Heisenberg network of seven spins with a uniform cavity mode

With Pauli matrices X, Y, Z, and no cut-off on the quanta, whose energy is the unit,
H = h + a†a + gV(a + a†), g = 0.3,
h = 0.5(X₁ + X₂ + X₃ + X₄ + X₅ + X₆ + X₇) + X₁X₂ + Y₁Y₂ + Z₁Z₂ + X₂X₃ + Y₂Y₃ + Z₂Z₃ + X₂X₆ + Y₂Y₆ + Z₂Z₆ + X₂X₇ + Y₂Y₇ + Z₂Z₇ + X₃X₄ + Y₃Y₄ + Z₃Z₄ + X₄X₅ + Y₄Y₅ + Z₄Z₅ + X₅X₆ + Y₅Y₆ + Z₅Z₆,
V = Z₁ + Z₂ + Z₃ + Z₄ + Z₅ + Z₆ + Z₇.
Enclose the lowest energy E.

Bounds are rounded outwards (lower ones down, upper ones up). Gaps come from the printed numbers.

h has the lowest level −11.4489. With |A|² = A†A, dropping |a + gV|² leaves h − 0.09V² ≥ −11.539, where
V² = 7 + 2(Z₁Z₂ + Z₁Z₃ + Z₁Z₄ + Z₁Z₅ + Z₁Z₆ + Z₁Z₇ + Z₂Z₃ + Z₂Z₄ + Z₂Z₅ + Z₂Z₆ + Z₂Z₇ + Z₃Z₄ + Z₃Z₅ + Z₃Z₆ + Z₃Z₇ + Z₄Z₅ + Z₄Z₆ + Z₄Z₇ + Z₅Z₆ + Z₅Z₇ + Z₆Z₇).
The bound ignores the commutators
C = [h, V] = −i(Y₁ + Y₂ + Y₃ + Y₄ + Y₅ + Y₆ + Y₇),
D = [V, C] = −2(X₁ + X₂ + X₃ + X₄ + X₅ + X₆ + X₇),
C†C = 7 + 2(Y₁Y₂ + Y₁Y₃ + Y₁Y₄ + Y₁Y₅ + Y₁Y₆ + Y₁Y₇ + Y₂Y₃ + Y₂Y₄ + Y₂Y₅ + Y₂Y₆ + Y₂Y₇ + Y₃Y₄ + Y₃Y₅ + Y₃Y₆ + Y₃Y₇ + Y₄Y₅ + Y₄Y₆ + Y₄Y₇ + Y₅Y₆ + Y₅Y₇ + Y₆Y₇).

Eigenstates have ⟨[H, Va]⟩ = ⟨(C − V)a − gV²⟩ = 0. Adding cg times this and its adjoint turns the square into |a + g(1 − c)V − gcC|², and leaves h − g²[(1 + c²)V² − c(1 − c)D + c²C†C]. Its lowest level, a lower bound on E for any c, is at least −11.521 at c = 0.15, −11.518 at 0.2, −11.517 at 0.25, −11.518 at 0.3 and −11.525 at 0.4 (near the best of eleven values tried, 40 ms in all). For c = 0.25 the operator is
h − 0.095625V² + 0.016875D − 0.005625C†C = −0.70875 + 0.46625(X₁ + X₂ + X₃ + X₄ + X₅ + X₆ + X₇) + X₁X₂ + X₂X₃ + X₂X₆ + X₂X₇ + X₃X₄ + X₄X₅ + X₅X₆ + 0.98875(Y₁Y₂ + Y₂Y₃ + Y₂Y₆ + Y₂Y₇ + Y₃Y₄ + Y₄Y₅ + Y₅Y₆) + 0.80875(Z₁Z₂ + Z₂Z₃ + Z₂Z₆ + Z₂Z₇ + Z₃Z₄ + Z₄Z₅ + Z₅Z₆) − 0.01125(Y₁Y₃ + Y₁Y₄ + Y₁Y₅ + Y₁Y₆ + Y₁Y₇ + Y₂Y₄ + Y₂Y₅ + Y₃Y₅ + Y₃Y₆ + Y₃Y₇ + Y₄Y₆ + Y₄Y₇ + Y₅Y₇ + Y₆Y₇) − 0.19125(Z₁Z₃ + Z₁Z₄ + Z₁Z₅ + Z₁Z₆ + Z₁Z₇ + Z₂Z₄ + Z₂Z₅ + Z₃Z₅ + Z₃Z₆ + Z₃Z₇ + Z₄Z₆ + Z₄Z₇ + Z₅Z₇ + Z₆Z₇).

The adiabatic bound works with the coordinate q = (a + a†)/2 instead. The zero-point energy of an oscillator of frequency κ gives a†a ≥ (1 − κ²)q² − (1 − κ)/2, and what is left can be minimized at each q. The lowest level of h + 0.6qV is concave in q, so it lies above its chords, and its slope is at most 4.2 in size. At q = 0, ±0.4, …, ±2.8 it is at least −11.449, −11.504, −11.643, −12.193, −12.81, −13.463, −14.136, −14.821. With κ = 0.65 the worst piece is −11.449 − 0.1375q + 0.5775q² − 0.175, at q ≈ 0.119, so E ≥ −11.633. A finer and wider grid gives −11.625 at κ = 0.65, and a coherent state at q = 0 gives E ≤ −11.448.

Ritz gives −11.4929 with 1 quantum and −11.494867 with 2. From below, E ≥ x if every 128×128 pivot Fₙ = h + n − x − (n + 1)g²VFₙ₊₁⁻¹V is positive, where a completed square shows Fₙ ≥ n/2 for large n. With that and Ritz at 26 quanta, E is in [−11.4949369, −11.4949368] (0.4 s). Relative to the shift from h's level (≈ 0.0460) the gaps are 96% (square), 48% (commutator) and 283% (adiabatic).

uncertified means | h | V² | D | C†C
lowest level at c = 0 | −11.45 | 1.00 | 2.00 | 1.00
at c = 0.25 | −11.45 | 1.00 | 2.00 | 1.00
Ritz state, with ⟨a†a⟩ ≈ 0.025 | −11.43 | 1.00 | 1.91 | 1.00

As g varies, with the lower bounds on the left:
g | square | commutator (c) | adiabatic (κ) | E | coherent state
0.075 | −11.455 | −11.454 (0.25) | −11.459 (0.98) | [−11.452, −11.451] | −11.448
0.15 | −11.472 | −11.466 (0.25) | −11.484 (0.93) | [−11.461, −11.460] | −11.448
0.225 | −11.500 | −11.487 (0.25) | −11.540 (0.82) | [−11.475, −11.474] | −11.448
0.3 | −11.539 | −11.517 (0.25) | −11.625 (0.65) | [−11.495, −11.494] | −11.448
0.45 | −11.995 | −11.916 (0.15) | −12.154 (0.15) | [−11.764, −11.763] | −11.693
0.6 | −13.141 | −13.089 (0.1) | −13.458 (0.1) | [−12.991, −12.990] | −12.976